Lowest energy at 10 flux quanta per cell in a hexagonal lattice with plane group p31m

A spinless charge in the infinite plane has H = (−i∇ − A)² + V, with

V = 0.3 C₁ − 0.2 C₂ + 0.1 C₃
C₁ = cos x + cos y + cos(x − y)
C₂ = cos 2x + cos 2y + cos(2x − 2y)
C₃ = sin(3x − 2y) + sin(3x − y) − sin(2x − 3y) − sin(2x + y) − sin(x − 3y) − sin(x + 2y)

The coordinates are the phases bᵢ·r of the cell's reciprocal basis, so ∇² = ∂x² + ∂x∂y + ∂y², with energies in units of ħ²b₁²/2m. Reciprocal vectors G = (h, j) have integer entries, and |G|² = h² + hj + j². Lengths are in units of 1/b₁. The field B = curl A is uniform, and B times the cell's area is 2π × 10. Bound the bottom E₀ of the spectrum.

Bounds are rounded outwards (lower ones down, upper ones up) unless marked ≈, and the factors exp(−X/2) and √(1 − exp(−X)) below are rounded up. Percentages come from the printed numbers.

The cell's area is 4π²/√0.75, so B ≈ 1.3783222, and without V the Landau levels are (2n + 1)B. Term by term V ≥ −(0.3×3 + 0.2×3 + 0.1×6) = −2.1, and subdividing the cell proves V ≥ v = −1.02. Hence E₀ ≥ B + v ≥ 0.358. By the diamagnetic inequality, E₀ is also at least its value with no field, which plane waves put above −0.128. To mix the two, let K = (−i∇ − A)² ≥ B and write H = 0.9K + (0.1K + V). The bracket is at least the bottom of −0.1∇² + V, which plane waves put above −0.489. So E₀ ≥ 0.9B − 0.489 ≥ 0.751, better than either.

Let P project on the lowest Landau level. It turns a wave exp(iG·r) into exp(−X/2) times a unitary, with X = |G|²/2B. These are the waves of V and V²:

wave | G² | sum of coefficients' sizes ≤ | X | exp(−X/2) ≤
C₁ | 1 | 3 | 0.363 | 0.835
C₂ | 4 | 3 | 1.451 | 0.485
C₃ | 7 | 6 | 2.54 | 0.281
C₄ = cos(2x − y) + cos(x − 2y) + cos(x + y) | 3 | 3 | 1.088 | 0.581
C₅ = sin(2x − y) − sin(x − 2y) − sin(x + y) | 3 | 3 | 1.088 | 0.581
C₆ = cos(3x − 2y) + cos(3x − y) + cos(2x − 3y) + cos(2x + y) + cos(x − 3y) + cos(x + 2y) | 7 | 6 | 2.54 | 0.281
C₇ = cos 3x + cos 3y + cos(3x − 3y) | 9 | 3 | 3.26 | 0.196
C₈ = cos(4x − 2y) + cos(2x − 4y) + cos(2x + 2y) | 12 | 3 | 4.35 | 0.114
C₉ = sin(4x − 2y) − sin(2x − 4y) − sin(2x + 2y) | 12 | 3 | 4.35 | 0.114
C₁₀ = sin(4x − 3y) + sin(4x − y) − sin(3x − 4y) − sin(3x + y) − sin(x − 4y) − sin(x + 3y) | 13 | 6 | 4.72 | 0.095
C₁₁ = cos 4x + cos 4y + cos(4x − 4y) | 16 | 3 | 5.804 | 0.055
C₁₂ = sin(5x − 3y) + sin(5x − 2y) − sin(3x − 5y) − sin(3x + 2y) − sin(2x − 5y) − sin(2x + 3y) | 19 | 6 | 6.89 | 0.032
C₁₃ = cos(5x − 4y) + cos(5x − y) + cos(4x − 5y) + cos(4x + y) + cos(x − 5y) + cos(x + 4y) | 21 | 6 | 7.62 | 0.023
C₁₄ = sin(5x − 4y) + sin(5x − y) − sin(4x − 5y) − sin(4x + y) − sin(x − 5y) − sin(x + 4y) | 21 | 6 | 7.62 | 0.023
C₁₅ = cos 5x + cos 5y + cos(5x − 5y) | 25 | 3 | 9.07 | 0.011
C₁₆ = cos(6x − 3y) + cos(3x − 6y) + cos(3x + 3y) | 27 | 3 | 9.79 | 0.008
C₁₇ = cos(6x − 4y) + cos(6x − 2y) + cos(4x − 6y) + cos(4x + 2y) + cos(2x − 6y) + cos(2x + 4y) | 28 | 6 | 10.2 | 0.007

So ‖PVP‖ ≤ 0.9×0.835 + 0.6×0.485 + 0.6×0.281 = 1.2111. Each wave leaks out of the level with amplitude √(1 − exp(−X)), so the squared coupling to higher levels is at most (0.9×0.552 + 0.6×0.876 + 0.6×0.96)² ≤ 2.555. It's also at most ‖PV²P‖, and
V² = 0.225 + 0.04 C₁ + 0.085 C₂ + 0.03 C₃ − 0.04 C₄ + 0.1 C₅ − 0.07 C₆ − 0.06 C₇ + 0.03 C₈ + 0.06 C₉ + 0.05 C₁₀ + 0.03 C₁₁ − 0.02 C₁₂ + 0.01 C₁₃ − 0.02 C₁₄ + 0.01 C₁₅ − 0.01 C₁₆ − 0.005 C₁₇
makes that at most 0.225 + 0.12×0.835 + 0.255×0.485 + 0.18×0.281 + 0.12×0.581 + 0.3×0.581 + 0.42×0.281 + 0.18×0.196 + 0.09×0.114 + 0.18×0.114 + 0.3×0.095 + 0.09×0.055 + 0.12×0.032 + 0.06×0.023 + 0.12×0.023 + 0.03×0.011 + 0.03×0.008 + 0.03×0.007 ≤ 0.970. The two blocks of H are at least B − 1.2111 ≥ 0.1672 and 3B + v ≥ 3.1149. The 2×2 matrix with that diagonal and squared coupling 0.97 gives E₀ ≥ −0.132, which is no improvement. From above, the level's Gaussian state damps each wave by exp(−X). Centred at (0, 1)π, where C₁ ≈ −1.00, C₂ ≈ 3.00 and C₃ ≈ 0, it gives E₀ ≤ 1.030.

The unitaries for (1, 0) and (0, 1) commute up to exp(±2πi × 1/10), so they reduce to 10×10 clock and shift matrices, times phases exp(iθ₁) and exp(iθ₂). Now let P keep N levels. At each θ, Ritz's method gives an upper bound. Any E < (2N + 1)B + v is a lower one if no eigenvalue falls below it on subtracting [PV²P − (PVP)²]/[(2N + 1)B + v − E] (Schur). The best state's energy is stationary in θ, so a grid of half-spacing δ misses it by at most ½Σ|V(G)|(|h| + |j|)²δ² ≈ 8.30δ², an allowance that the lower bounds include.

N | (2N + 1)B + v | E₀ ≥ | E₀ ≤ | width/(B − E₀) | allowance for θ | time
1 | 3.11 | 0.906 | 0.964 | 13% | 0.00028 | 0.3 s
2 | 5.87 | 0.933 | 0.955 | 5.0% | 0.00028 | 0.5 s
4 | 11.38 | 0.93770 | 0.93863 | 0.21% | 3.1×10⁻⁵ | 1.3 s
8 | 22.41 | 0.937925 | 0.937965 | 0.0091% | 3.1×10⁻⁵ | 5.0 s

So 0.937925 ≤ E₀ ≤ 0.937965, and the lattice lowers the energy by between 0.440357 and 0.440398. The lowest level's upper bound alone finds 94% of the proved 0.440357. At other fields:

flux quanta | B | E₀ | B − E₀
0 | 0 | [−0.128, −0.127] | [0.127, 0.128]
5 | 0.6892 | [0.339, 0.341] | [0.348, 0.351]
10 | 1.3783222 | [0.937925, 0.937965] | [0.440357, 0.440398]
20 | 2.7566 | [2.164, 2.165] | [0.591, 0.593]